Ternary alloy on the compressed body-centred tetragonal lattice: how to share the energy among clusters

The infinite compressed body-centred tetragonal lattice consists of the integer points (x, y, z) with all three coordinates even or all odd, with metric R² = 2x² + 2y² + z². Each site holds an atom X, Y or Z. An X or Y has the energy −μ, and a pair of them has V, labelled by its symmetry class and species. Z has no energy.

class | R² | example | pairs per site
1 | 4 | (0,0,0) to (0,0,2) | 1
2 | 5 | (0,0,0) to (1,1,1) | 4

Bound the ground-state energy per site, E₀, for (V₁_XX, V₁_YY, V₁_XY, V₂_XX, V₂_YY, V₂_XY, μ_X, μ_Y) = (3, 1, −2, 1, 1, 1, 2, 1), (3, −2, −1, 1, 2, 3, 10, 8) and (−4, 1, 3, 2, 2, −4, 6, 9).

With θ and P the fractions of sites and of ordered pairs that hold those species, the energy per site is E = V₁_XX P₁_XX + V₁_YY P₁_YY + 2V₁_XY P₁_XY + 4V₂_XX P₂_XX + 4V₂_YY P₂_YY + 8V₂_XY P₂_XY − μ_X θ_X − μ_Y θ_Y. If a cluster's energy ε averages to E over its symmetry images, then E₀ ≥ min ε. Equal shares divide each coefficient by the number of such terms in the cluster. Optimized shares, from a linear program, move weight between terms that are congruent under the lattice's symmetries. Consistent marginals also allow differences of congruent products that are not in H, which average to zero too. Every bound is checked exactly on all states. The clusters need not be nested, and a site's letter also stands for its value.

sites | cluster | terms in θ_X, θ_Y, P₁_XX, P₁_YY, P₁_XY, P₂_XX, P₂_YY, P₂_XY | states up to symmetry
4 | a (0,0,0), b (−1,−1,1), c (1,1,1), d (0,0,2) | 4, 4, 1, 1, 2, 4, 4, 8 | 36
6 | a (1,1,−1), b (0,0,0), c (2,0,0), d (0,2,0), e (2,2,0), f (1,1,1) | 6, 6, 1, 1, 2, 8, 8, 16 | 126
8 | a (1,−1,−1), b (1,1,−1), c (0,0,0), d (2,0,0), e (1,−1,1), f (1,1,1), g (0,0,2), k (2,0,2) | 8, 8, 4, 4, 8, 12, 12, 24 | 1035

The 4-site cluster can be checked by hand. The table below lists its states up to symmetry, with their sums of the terms in θ_X, θ_Y, P₁_XX, P₁_YY, P₁_XY, P₂_XX, P₂_YY, P₂_XY, and their energies.
For (3, 1, −2, 1, 1, 1, 2, 1), equal shares for (θ_X, θ_Y, P₁_XX, P₁_YY, P₁_XY, P₂_XX, P₂_YY, P₂_XY) are (−1/2, −1/4, 3, 1, −2, 1, 1, 1), which gives ε₁ ≥ −11/4. Adding (3/8)(aˣ + dˣ) − (3/8)(bˣ + cˣ) + (5/8)(aʸ + dʸ) − (5/8)(bʸ + cʸ) (aˣ is 1 if a holds X, and otherwise 0), which averages to 0, gives ε₁′ ≥ −7/4.
For (3, −2, −1, 1, 2, 3, 10, 8), equal shares are (−5/2, −2, 3, −2, −1, 1, 2, 3), which gives ε₂ ≥ −6. Adding −(3/10)(aˣ + dˣ) + (3/10)(bˣ + cˣ) + (3/5)(aʸ + dʸ) − (3/5)(bʸ + cʸ), which averages to 0, gives ε₂′ ≥ −26/5.
For (−4, 1, 3, 2, 2, −4, 6, 9), equal shares are (−3/2, −9/4, −4, 1, 3, 2, 2, −4), which gives ε₃ ≥ −55/2. Adding −(5/4)(aʸ + dʸ) + (5/4)(bʸ + cʸ), which averages to 0, gives ε₃′ ≥ −25.

abcd | sums of its terms | 4ε₁ | 8ε₁′ | 2ε₂ | 5ε₂′ | 4ε₃ | 2ε₃′
ZZZZ | 0, 0, 0, 0, 0, 0, 0, 0 | 0 | 0 | 0 | 0 | 0 | 0
ZZZX | 1, 0, 0, 0, 0, 0, 0, 0 | −2 | −1 | −5 | −14 | −6 | −3
ZZZY | 0, 1, 0, 0, 0, 0, 0, 0 | −1 | 3 | −4 | −7 | −9 | −7
ZZXZ | 1, 0, 0, 0, 0, 0, 0, 0 | −2 | −7 | −5 | −11 | −6 | −3
ZZXX | 2, 0, 0, 0, 0, 1, 0, 0 | 0 | 0 | −8 | −20 | −4 | −2
ZZXY | 1, 1, 0, 0, 0, 0, 0, 1 | 1 | 4 | −3 | −3 | −31 | −18
ZZYZ | 0, 1, 0, 0, 0, 0, 0, 0 | −1 | −7 | −4 | −13 | −9 | −2
ZZYX | 1, 1, 0, 0, 0, 0, 0, 1 | 1 | 0 | −3 | −12 | −31 | −13
ZZYY | 0, 2, 0, 0, 0, 0, 1, 0 | 2 | 4 | −4 | −10 | −10 | −5
ZXXZ | 2, 0, 0, 0, 0, 0, 0, 0 | −4 | −14 | −10 | −22 | −12 | −6
ZXXX | 3, 0, 0, 0, 0, 2, 0, 0 | 2 | 1 | −11 | −26 | −2 | −1
ZXXY | 2, 1, 0, 0, 0, 0, 0, 2 | 3 | 5 | −2 | 1 | −53 | −29
ZXYZ | 1, 1, 0, 0, 0, 0, 0, 0 | −3 | −14 | −9 | −24 | −15 | −5
ZXYX | 2, 1, 0, 0, 0, 1, 0, 1 | 3 | 1 | −6 | −18 | −29 | −12
ZXYY | 1, 2, 0, 0, 0, 0, 1, 1 | 4 | 5 | −3 | −6 | −32 | −16
ZYYZ | 0, 2, 0, 0, 0, 0, 0, 0 | −2 | −14 | −8 | −26 | −18 | −4
ZYYX | 1, 2, 0, 0, 0, 0, 0, 2 | 4 | 1 | −1 | −10 | −56 | −23
ZYYY | 0, 3, 0, 0, 0, 0, 2, 0 | 5 | 5 | −4 | −13 | −11 | −3
XZZX | 2, 0, 1, 0, 0, 0, 0, 0 | 8 | 22 | −4 | −13 | −28 | −14
XZZY | 1, 1, 0, 0, 1, 0, 0, 0 | −11 | −14 | −11 | −26 | −3 | −4
XZXX | 3, 0, 1, 0, 0, 2, 0, 0 | 14 | 31 | −5 | −14 | −18 | −9
XZXY | 2, 1, 0, 0, 1, 1, 0, 1 | −5 | −5 | −8 | −17 | −17 | −11
XZYX | 2, 1, 1, 0, 0, 0, 0, 2 | 15 | 31 | 4 | 4 | −69 | −32
XZYY | 1, 2, 0, 0, 1, 0, 1, 1 | −4 | −5 | −5 | −14 | −20 | −10
XXXX | 4, 0, 1, 0, 0, 4, 0, 0 | 20 | 40 | −6 | −15 | −8 | −4
XXXY | 3, 1, 0, 0, 1, 2, 0, 2 | 1 | 4 | −5 | −8 | −31 | −18
XXYX | 3, 1, 1, 0, 0, 2, 0, 2 | 21 | 40 | 3 | 3 | −59 | −27
XXYY | 2, 2, 0, 0, 1, 1, 1, 2 | 2 | 4 | −2 | −5 | −34 | −17
XYYX | 2, 2, 1, 0, 0, 0, 0, 4 | 22 | 40 | 12 | 21 | −110 | −50
XYYY | 1, 3, 0, 0, 1, 0, 2, 2 | 3 | 4 | 1 | −2 | −37 | −16
YZZY | 0, 2, 0, 1, 0, 0, 0, 0 | 2 | 14 | −12 | −24 | −14 | −12
YZXY | 1, 2, 0, 1, 0, 0, 0, 2 | 8 | 23 | −5 | −5 | −52 | −31
YZYY | 0, 3, 0, 1, 0, 0, 2, 0 | 9 | 23 | −8 | −17 | −7 | −6
YXXY | 2, 2, 0, 1, 0, 0, 0, 4 | 14 | 32 | 2 | 14 | −90 | −50
YXYY | 1, 3, 0, 1, 0, 0, 2, 2 | 15 | 32 | −1 | 2 | −45 | −25
YYYY | 0, 4, 0, 1, 0, 0, 4, 0 | 16 | 32 | −4 | −10 | 0 | 0

For (3, 1, −2, 1, 1, 1, 2, 1), take species Y where z ≡ 0 mod 4; species X for 2; otherwise species Z (4-site cell). Its moments (θ_X, θ_Y, P₁_XX, P₁_YY, P₁_XY, P₂_XX, P₂_YY, P₂_XY) are (1/4, 1/4, 0, 0, 1/4, 0, 0, 0), so E₀ ≤ −7/4. The table gives a lowest state of each cluster under equal shares, and its lower bounds. Gaps, in brackets, are relative to the ordering energy (a uniformly random configuration’s energy minus this one’s), 7/9 + 7/4 = 91/36. Consistent marginals gain nothing over optimized shares on these clusters. An entry “same” repeats the bound to its left.

sites | lowest state | equal | optimized
4 | XZZY | −11/4 (40%) | −7/4
6 | XZZZZY | −5/2 (30%) | −7/4
8 | ZZXXZZYY | −7/4 | same

So E₀ = −7/4. On 4 sites equal shares pick XZZY, which, averaged over the cluster's symmetries, gives ⟨bʸ⟩ = 0 but ⟨aʸ⟩ = 1/2, although these are congruent.

For (3, −2, −1, 1, 2, 3, 10, 8), take species Y where z ≡ 0 mod 5; species X for 2, 3; otherwise species Z (5-site cell). Its moments are (2/5, 1/5, 0, 0, 1/5, 1/5, 0, 0), so E₀ ≤ −26/5. Gaps, in brackets, are relative to the ordering energy, −19/9 + 26/5 = 139/45. Consistent marginals gain nothing over optimized shares on these clusters.

sites | lowest state | equal | optimized
4 | YZZY | −6 (26%) | −26/5
6 | ZXXXXZ | −20/3 (47%) | −26/5
8 | XXXXZZYY | −37/6 (31%) | −26/5

So E₀ = −26/5.

For (−4, 1, 3, 2, 2, −4, 6, 9), take species Y where x ≡ 0 mod 2; otherwise species X (2-site cell). Its moments are (1/2, 1/2, 1/2, 1/2, 0, 0, 0, 1/2), so E₀ ≤ −25. Gaps, in brackets, are relative to the ordering energy, −58/9 + 25 = 167/9. Consistent marginals gain nothing over optimized shares on these clusters.

sites | lowest state | equal | optimized
4 | XYYX | −55/2 (13%) | −25
6 | XYYYYX | −28 (16%) | −25
8 | XXYYXXYY | −25 | same

So E₀ = −25.

The linear programs for the two largest clusters took 0.06 s on 6 sites and 0.6 s on 8 sites.